Metropolis dynamics of the ferromagnetic Ising chain in a field

Each site of an infinite chain has a spin + or −. A configuration's weight has a factor 3 for each pair of equal neighbours and 4 for each + spin. Each site flips at the rate min(1, new weight/old weight). Bound the generator's gap Δ in equilibrium.

All bounds are rounded outwards (lower ones down, upper ones up), and the certificate's g − Σa is rounded down. The percentage width comes from the printed bounds, as does the percentage after “at least”, which is rounded down.

Minus the generator is H = Σhᵢ, where hᵢ flips site i (the dot), and is a projector times the sum g of its two rates:
context | + → − | − → + | g
+·+ | 1/36 | 1 | 37/36
+·− −·+ | 1/4 | 1 | 5/4
−·− | 1 | 4/9 | 13/9

Path coupling gives Δ ≥ κ if a one-site difference between two copies always heals faster, by κ, than it spreads. It spreads to a neighbour at the difference of that neighbour's two flip rates. The worst contexts, one for each net rate:
context | healing rate | spreading rates at offsets −1,1 | net
++·−− | 5/4 | 2/9, 5/9 | 17/36
−−·−− | 13/9 | 5/9, 5/9 | 1/3
++·+− | 37/36 | 2/9, 3/4 | 1/18
−+·−− | 5/4 | 3/4, 5/9 | −1/18
−+·+− | 37/36 | 3/4, 3/4 | −17/36
So it fails.

On 2 free sites (in parentheses) between fixed ones, the nonzero blocks of H are
+(++,+−,−+,−−)+: [[2,−1,−1,0], [−36,45,0,−9], [−36,0,45,−9], [0,−36,−36,72]]/36, characteristic polynomial x(4x − 5)(72x² − 238x + 153), eigenvalues 0, 0.874, 5/4, 2.43
+(++,+−,−+,−−)− (and 1 more with this spectrum): [[10,−9,−1,0], [−36,45,0,−9], [−36,0,72,−36], [0,−36,−16,52]]/36, characteristic polynomial x(1296x³ − 6444x² + 9754x − 4439), eigenvalues 0, 0.855, 1.58, 2.54
−(++,+−,−+,−−)−: [[18,−9,−9,0], [−36,72,0,−36], [−36,0,72,−36], [0,−16,−16,32]]/36, characteristic polynomial x(x − 2)(18x² − 61x + 33), eigenvalues 0, (61 − √1345)/36, 2, (61 + √1345)/36

On 3 free sites, the nonzero blocks of H are
+(+++,++−,+−+,+−−,−++,−+−,−−+,−−−)+: [[3,−1,−1,0,−1,0,0,0], [−36,46,0,−9,0,−1,0,0], [−36,0,54,−9,0,0,−9,0], [0,−36,−36,81,0,0,0,−9], [−36,0,0,0,46,−1,−9,0], [0,−36,0,0,−36,108,0,−36], [0,0,−36,0,−36,0,81,−9], [0,0,0,−36,0,−16,−36,88]]/36, eigenvalues 0, 0.794, 1.07, 1.35, 1.90, …
+(+++,++−,+−+,+−−,−++,−+−,−−+,−−−)− (and 1 more with this spectrum): [[11,−9,−1,0,−1,0,0,0], [−36,46,0,−9,0,−1,0,0], [−36,0,81,−36,0,0,−9,0], [0,−36,−16,61,0,0,0,−9], [−36,0,0,0,54,−9,−9,0], [0,−36,0,0,−36,108,0,−36], [0,0,−36,0,−36,0,108,−36], [0,0,0,−36,0,−16,−16,68]]/36, eigenvalues 0, 0.728, 1.15, 1.59, 1.87, …
−(+++,++−,+−+,+−−,−++,−+−,−−+,−−−)−: [[19,−9,−1,0,−9,0,0,0], [−36,54,0,−9,0,−9,0,0], [−36,0,108,−36,0,0,−36,0], [0,−36,−16,88,0,0,0,−36], [−36,0,0,0,54,−9,−9,0], [0,−36,0,0,−36,108,0,−36], [0,0,−16,0,−36,0,88,−36], [0,0,0,−16,0,−16,−16,48]]/36, eigenvalues 0, 0.580, (71 − √613)/36, 1.71, 2.13, …

A short certificate, checked exactly, is M = {h₁,h₂} + ΣᵢΣ_P aᵢ(P) g(P) Pᵢ ≥ 0, where h = Σg(P) P, with one projector P for each context:
context | g | a₁, a₂ | g − Σa
+·+ | 37/36 | 0.33, 0.32 | 0.377
+·− | 5/4 | 0.1, 0.78 | 0.37
−·+ | 5/4 | 0.78, 0.1 | 0.37
−·− | 13/9 | 0.6, 0.47 | 0.374
The anticommutators have total weight 1 at distance 1, as in H², and farther terms commute and have products ≥ 0. So the translates of M add up to at most H² − 0.37H, and Δ ≥ 0.37.

The transfer matrix on +, − is [[12,1], [4,3]]. From x² − 15x + 32 = 0 its top eigenvalue is (15 + √97)/2, with left vector (1, 0.1061) and right (1, 0.4244). Unrounded, these give P(++) = 0.924, P(+−) = 0.033, P(−+) = 0.033, P(−−) = 0.010.

Upper bounds. A test function Σₓe^(ikx)uₓ gives Δ ≤ f/S, its Dirichlet form over its variance, per site. Below, [w] is 1 where the string w occurs and 0 elsewhere. For u = spin at k = 0, f sums probability × rate × |change|² over one direction of each move that contributes: +(−→+) 0.032689 × 1 × 4; −(−→+)+ 0.0078930 × 1 × 4; −(−→+)− 0.0025125 × 4/9 × 4. S is the Fourier sum of the covariances at all distances, and both come from unrounded values. The best few distinct bounds from each length of string, with k the best multiple of π/2 or π/3 for each u:
u | mean | covariance at distance 0, 1, … | k | S | f | Δ ≤
spin | 0.914 | 0.165, 0.0342, 0.00709 | 0 | 0.25122 | 0.16679 | 0.664
[++] | 0.924 | 0.0700, 0.0385, 0.00797 | 0 | 0.167 | 0.115 | 0.689
[+−] | 0.0327 | 0.0316, −0.00107, −0.000222 | 0 | 0.02892 | 0.02591 | 0.896
[+++] | 0.893 | 0.0958, 0.0653, 0.0359 | 0 | 0.317 | 0.230 | 0.726
[++−] | 0.0316 | 0.0306, −0.000997, −0.000997 | 0 | 0.02607 | 0.02370 | 0.910
[++++] | 0.862 | 0.119, 0.0894, 0.0609, 0.0335 | 0 | 0.5040 | 0.3802 | 0.755
Optimizing u on 2, 3, 4, 7, 9 sites (2, 4, 8, 64, 256 parameters, 0.6 s) gives Δ ≤ 0.6606, 0.65665, 0.65605, 0.655944, 0.655943 at k = 0.

Lower bounds. Let εₘ be the least nonzero level of m consecutive terms with the worst fixed boundary. Terms more than 1 apart commute, so their products are ≥ 0, and ‖h‖ ≤ 13/9. Squaring the block and adding its translates, as Knabe did, then gives Δ ≥ (mεₘ − 13/9)/(m − 1). Gosset and Mozgunov's weights j(m + 1 − j) on the terms give (75/77)(ε₈ − 13/135) at m = 8. More flexibly, a semidefinite program makes Σᵢⱼhᵢhⱼ/(m − |i − j|) − γΣhᵢ/m + Y⊗1 − 1⊗Y ≥ 0 on the block, where Y acts on the excited states of m − 1 terms, within each class of strings that they connect. Over all translates Y cancels and only distant products are missing, so H² ≥ γH and Δ ≥ γ.
m | largest matrix | εₘ ≥ | that boundary | Knabe | Gosset–Mozgunov | unknowns in Y | γ | seconds
2 | 4 | 0.6757 | −…− | none | none | 4 | 0.381 | 0.02
3 | 8 | 0.5803 | −…− | 0.148 | 0.204 | 24 | 0.603 | 0.02
4 | 16 | 0.5854 | −…− | 0.299 | 0.352 | 112 | 0.6488 | 0.04
5 | 32 | 0.6044 | −…− | 0.394 | 0.435 | 480 | 0.65523 | 0.1
6 | 64 | 0.6187 | −…− | 0.453 | 0.481 | 1984 | 0.655848 | 2
7 | 128 | 0.6273 | −…− | 0.491 | 0.506 | 8064 | 0.655931 | 80
8 | 256 | 0.6323 | −…− | 0.516 | 0.522 | – | not run | 0.1

What mattered at m = 6. Each version of that inequality is limited by a worst block state (uncertified), whose products at distance 0, 1, … add up to about the best γ, in units of its energy. With Y = 0 it has 7, 19, 24, 24, 19, 7% of its energy on successive terms, whereas Y forces equal shares.
version | % of its energy in the leading contexts | products by distance | γ
Y = 0 | +·+: 33, +·−: 30, −·+: 30, −·−: 7 | 1.190, −0.703, 0.022, 0.003, 0.0003, ≈0 | 0.512
no products beyond distance 1 | +·−: 30, −·+: 30, −·−: 24, +·+: 16 | 1.261, −0.827 | 0.434
full | +·+: 66, +·−: 16, −·+: 16, −·−: 2 | 1.108, −0.463, 0.009, 0.001, 0.0002, ≈0 | 0.655848

So 0.655931 ≤ Δ ≤ 0.655943, a width of 0.0018% of the upper bound. The level ε₈ ≤ 0.6324, with 5, 13, 16, 16, 16, 16, 13, 5% of its energy on successive terms, lies at least 3.5% below Δ: the ends put it inside the bulk gap.